Young-diagram inequalities for an SU(4) strip with three sites, one triangle and one pentagon per cell

For each n ∈ ℤ, the sites aₙ, bₙ and cₙ have four states (colours), P swaps two sites, and

H = Σₙ [P(aₙ, bₙ) + P(aₙ, aₙ₊₁) + P(aₙ, bₙ₊₁) + P(bₙ, cₙ) + P(cₙ, aₙ₊₂)].

Bound the ground-state energy per cell, e, in exact rationals.

Bounds are rounded outwards (lower ones down, upper ones up), but values after ≈ are rounded to the nearest. The gap and percentages come from the printed bounds.

Averaged over n, let x = ⟨P(aₙ, bₙ)⟩, y = ⟨P(aₙ, aₙ₊₁)⟩, z = ⟨P(aₙ, bₙ₊₁)⟩, u = ⟨P(bₙ, cₙ)⟩ and v = ⟨P(cₙ, aₙ₊₂)⟩, so that e = x + y + z + u + v. A block here is two groups of sites, with one coupling inside each and one between them. The sum P(A) of all swaps in a group equals Σ(column − row) over the boxes of its Young diagram, which has at most four rows and is written by row lengths. The swaps across are P(A; B) = P(A ∪ B) − P(A) − P(B), and α⊗β → γ gives the diagrams of A, B and A ∪ B. A block's lowest level is a linear inequality on the means, and a linear program combines these.

Single bonds give x ≥ −1, y ≥ −1, z ≥ −1, u ≥ −1 and v ≥ −1, so e ≥ −1 − 1 − 1 − 1 − 1 = −5. Such blocks of three or four gain nothing in x, y, z, u and v alone.

Blocks of five sites:
- P(c₁, a₂, b₃, b₄; a₃) is least for [211]⊗[1] → [2111], at −5 + 2 = −3, so x + y + z + v ≥ −3 (the last optimum had −4).
Then e = (x + y + z + v) + u ≥ −3 − 1 = −4. An optimal point is x = −1, y = −3/5, z = −4/5, u = −1, v = −3/5.

Blocks of up to six sites:
- 2P(a₁, a₂; b₂) − P(a₁, a₂) is least for [11]⊗[1] → [111], at 2(−3 + 1) − (−1) = −3, tied with [2]⊗[1] → [21], so 2x − y + 2z ≥ −3.
- P(c₁, a₂, b₃, a₄, b₄; a₃) is least for [221]⊗[1] → [2211], at −5 + 2 = −3, tied with [311]⊗[1] → [3111], so x + 2y + z + v ≥ −3 (was −18/5).
Then e = (1/5)(2x − y + 2z) + (3/5)(x + 2y + z + v) + u + (2/5)v ≥ −3/5 − 9/5 − 1 − 2/5 = −19/5 = −3.8. An optimal point is x = −3/5, y = −1/5, z = −1, u = −1, v = −1.

Bring in the uncoupled p = ⟨P(aₙ, cₙ)⟩, q = ⟨P(bₙ, bₙ₊₁)⟩, r = ⟨P(cₙ, bₙ₊₂)⟩ and t = ⟨P(cₙ, bₙ₊₃)⟩, which must cancel in the end:
- 3P(c₁, b₃, b₄; a₃) − P(c₁, b₃, b₄) is least for [111]⊗[1] → [1111], at 3(−6 + 3) − (−3) = −6, tied with [21]⊗[1] → [211] and [3]⊗[1] → [31], so 3x + 3z + 3v − q − r − t ≥ −6.
- 2P(a₁, c₁; b₁) − P(a₁, c₁) is least for [11]⊗[1] → [111], at 2(−3 + 1) − (−1) = −3, tied with [2]⊗[1] → [21], so 2x + 2u − p ≥ −3.
- P(c₁, a₂, c₃, b₄; a₃, b₃) is least for [211]⊗[2] → [2211], at −5 + 2 − 1 = −4, tied with [22]⊗[11] → [2211], [22]⊗[2] → [222] and [31]⊗[11] → [3111], so y + 2z + u + v + p + q + r ≥ −4.
- P(c₁, b₄) is ±1, so t ≥ −1.
Then e = (4/9)(x + 2y + z + v) + (1/9)(3x + 3z + 3v − q − r − t) + (1/9)(2x + 2u − p) + (1/9)(y + 2z + u + v + p + q + r) + (2/3)u + (1/9)v + (1/9)t ≥ −4/3 − 2/3 − 1/3 − 4/9 − 2/3 − 1/9 − 1/9 = −11/3 ≈ −3.6667. An optimal point is x = −1/3, y = −1/3, z = −1, u = −1, v = −1, p = 1/3, q = 1/3, r = −1/3, t = −1.

All two-group blocks of up to six among nine consecutive sites (ordered a₁, b₁, c₁, a₂, …), with 24 unknowns, give e ≥ −3.6615 from 15 inequalities, a separate certificate that is not printed. The uncoupled p, q, r and t were picked with hindsight, by trying subsets of the means in this program's certificate.

From above, take products of antisymmetrized blocks. A swap is −1 inside one, and between blocks its mean is the chance of equal colours. Periods of 1, 2, 3 and 4 cells were searched.
- Single sites, repeated every two cells: give colour 1 to a₁, c₂, colour 2 to b₁, b₂ and colour 3 to c₁, a₂. Then x = 0, y = 0, z = 0, u = 0 and v = 0, so e ≤ 0.
- Pairs, repeated every two cells: antisymmetrize a₁a₂ in colours {1, 2}, b₁c₁ in colours {3, 4} and b₂c₂ in colours {3, 4}. Then x = 0, y = (−1 + 1/2)/2 = −1/4, z = 0, u = −1 and v = 0, so e ≤ −5/4 = −1.25.
- Up to four sites, repeated every two cells: antisymmetrize a₁a₂b₂c₂ in a singlet and b₁c₁ in colours {1, 2}. Then x = (1/4 − 1)/2 = −3/8, y = (−1 + 1/4)/2 = −3/8, z = (−1 + 1/4)/2 = −3/8, u = −1 and v = 1/4, so e ≤ −15/8 = −1.875.

Numerically, weighted clusters of 8 sites certify e ≥ −3.677 (0.5 s for the best cluster tried), and a matrix-product state of bond dimension 32 certifies e ≤ −2.494 (13 s). The gap between the rational bounds −3.6615 (from all two-group blocks) and −15/8 is 1.79, about 48% of the best upper bound's depth below the infinite-temperature energy of 1.25.

The matrix-product state has x = −0.675, y = −0.386, z = −0.432, u = −0.821, v = −0.181, p = −0.233, q = 0.196, r = 0.041 and t = 0.344 (uncertified).

With coupling J on the v bonds, e = x + y + z + u + Jv. Keep to coupled pairs. Other blocks then matter too:
- P(a₁, b₂, a₃, b₃; a₂) is least for [211]⊗[1] → [2111], at −5 + 2 = −3, so x + 2y + z ≥ −3.

J | optimal x, y, z, u, v | e ≥
0 to 3/5 | −4/5, −3/5, −1, −1, 0 | −17/5
3/5 to 4 | −3/5, −1/5, −1, −1, −1 | −14/5 − J